The Neumann gap of a polyomino of 17 squares

· · A B · · ·
· · C · · · ·
· D E F · · G
· H I J K L M
N O · · P · ·
Q · · · · · ·

With ∂ψ/∂n = 0 on the boundary of these 17 unit squares, the continuum −∇² has λ₁ = 0. Bound λ₂. Where does the comparison with a graph lose?

Bounds are rounded outwards (lower ones down, upper ones up). Widths come from the printed bounds.

Let m be the mean of ψ on a square. Over adjacent pairs, Σ(m − m′)² ≤ ∫|∇ψ|², and the variance within the squares is at most ∫|∇ψ|²/π². Adding the variances between and within them gives 1/λ₂ ≤ 1/a + 1/π², where a is the gap of the squares' graph Laplacian.

Dropping DH and FJ leaves a tree. Join every pair of squares by its path. By Cauchy–Schwarz, 17/a is at most the largest total length of the paths through one link.

link | smaller side | sizes | each side's summed distances to it | total length
IJ | GJKLMP | 6, 11 | 12, 24 | 6×11 + 11×12 + 6×24 = 342
EI | ABCDEF | 6, 11 | 8, 28 | 6×11 + 11×8 + 6×28 = 322
JK | GKLMP | 5, 12 | 7, 35 | 5×12 + 12×7 + 5×35 = 319
HI | HNOQ | 4, 13 | 6, 32 | 4×13 + 13×6 + 4×32 = 258
KL | GLM | 3, 14 | 3, 48 | 3×14 + 14×3 + 3×48 = 228
HO | NOQ | 3, 14 | 3, 45 | 3×14 + 14×3 + 3×45 = 219
CE | ABC | 3, 14 | 3, 41 | 3×14 + 14×3 + 3×41 = 207
LM | GM | 2, 15 | 1, 62 | 2×15 + 15×1 + 2×62 = 169
NO | NQ | 2, 15 | 1, 59 | 2×15 + 15×1 + 2×59 = 163
AC | AB | 2, 15 | 1, 55 | 2×15 + 15×1 + 2×55 = 155
GM | G | 1, 16 | 0, 77 | 16 + 77 = 93
NQ | Q | 1, 16 | 0, 74 | 16 + 74 = 90
AB | B | 1, 16 | 0, 70 | 16 + 70 = 86
KP | P | 1, 16 | 0, 53 | 16 + 53 = 69
DE | D | 1, 16 | 0, 46 | 16 + 46 = 62
EF | F | 1, 16 | 0, 46 | 16 + 46 = 62

So a ≥ 17/342 and λ₂ ≥ 0.0494. The full Laplacian has the diagonal (2, 1, 2, 2, 4, 2, 1, 3, 3, 3, 3, 2, 2, 2, 2, 1, 1). With 0.1 taken off it, the pivots are 1.90, 0.374, 0.632, 1.90, 1.79, 1.34, 0.900, 2.15, 1.18, 0.072, −11.0, 1.99, 0.287, 1.90, 1.91, 0.380, 0.00038. Only K's is negative, so a > 0.1 and λ₂ ≥ 0.0989. From above, try a bilinear ψ with these corner values:

  ·   ·  −8  −9  −9   ·   ·   ·
  ·   ·  −7  −8  −9   ·   ·   ·
  ·  −7  −6  −4  −1   ·  23  23
  ·  −7  −6  −2   3  13  20  22
−12 −10  −7  −1   7  12  19  22
−12 −12 −10   ·  11  10   ·   ·
−13 −13   ·   ·   ·   ·   ·   ·

Summed from A to Q, ∫|∇ψ|² = (12 + 4 + 48 + 6 + 64 + 154 + 34 + 52 + 154 + 300 + 376 + 300 + 40 + 16 + 76 + 66 + 6)/6 = 854/3, ∫ψ² = (2310 + 2758 + 1428 + 1524 + 760 + 112 + 17440 + 2050 + 652 + 258 + 2938 + 9366 + 15520 + 4768 + 3460 + 3624 + 5628)/36 = 18649/9 and ∫ψ = −1. Without its mean, ψ gives λ₂ ≤ 0.138. On triangles of diameter h, Crouzeix–Raviart elements with Liu's correction, and conforming linear ones, give these lower and upper bounds:

h | edges | lower | upper | width/upper | time
1 | 118 | 0.108 | 0.140 | 23% | 10 ms
1/2 | 440 | 0.116 | 0.129 | 10% | 30 ms
1/4 | 1696 | 0.1200 | 0.1250 | 4.0% | 50 ms
1/8 | 6656 | 0.1214 | 0.1234 | 1.6% | 0.4 s (also bounding λ₃ to λ₆)

Test each step on an accurate normalized trial state, of energy 0.1224 (uncertified). Its Σ(m − m′)² is 0.101, which is 83% of that energy. Its means carry 99.1% of the norm, and their Rayleigh quotient on the graph is 0.102, against a ≈ 0.100. The largest jumps in m are 0.16 at JK, 0.15 at KL, 0.12 at IJ and 0.098 at LM.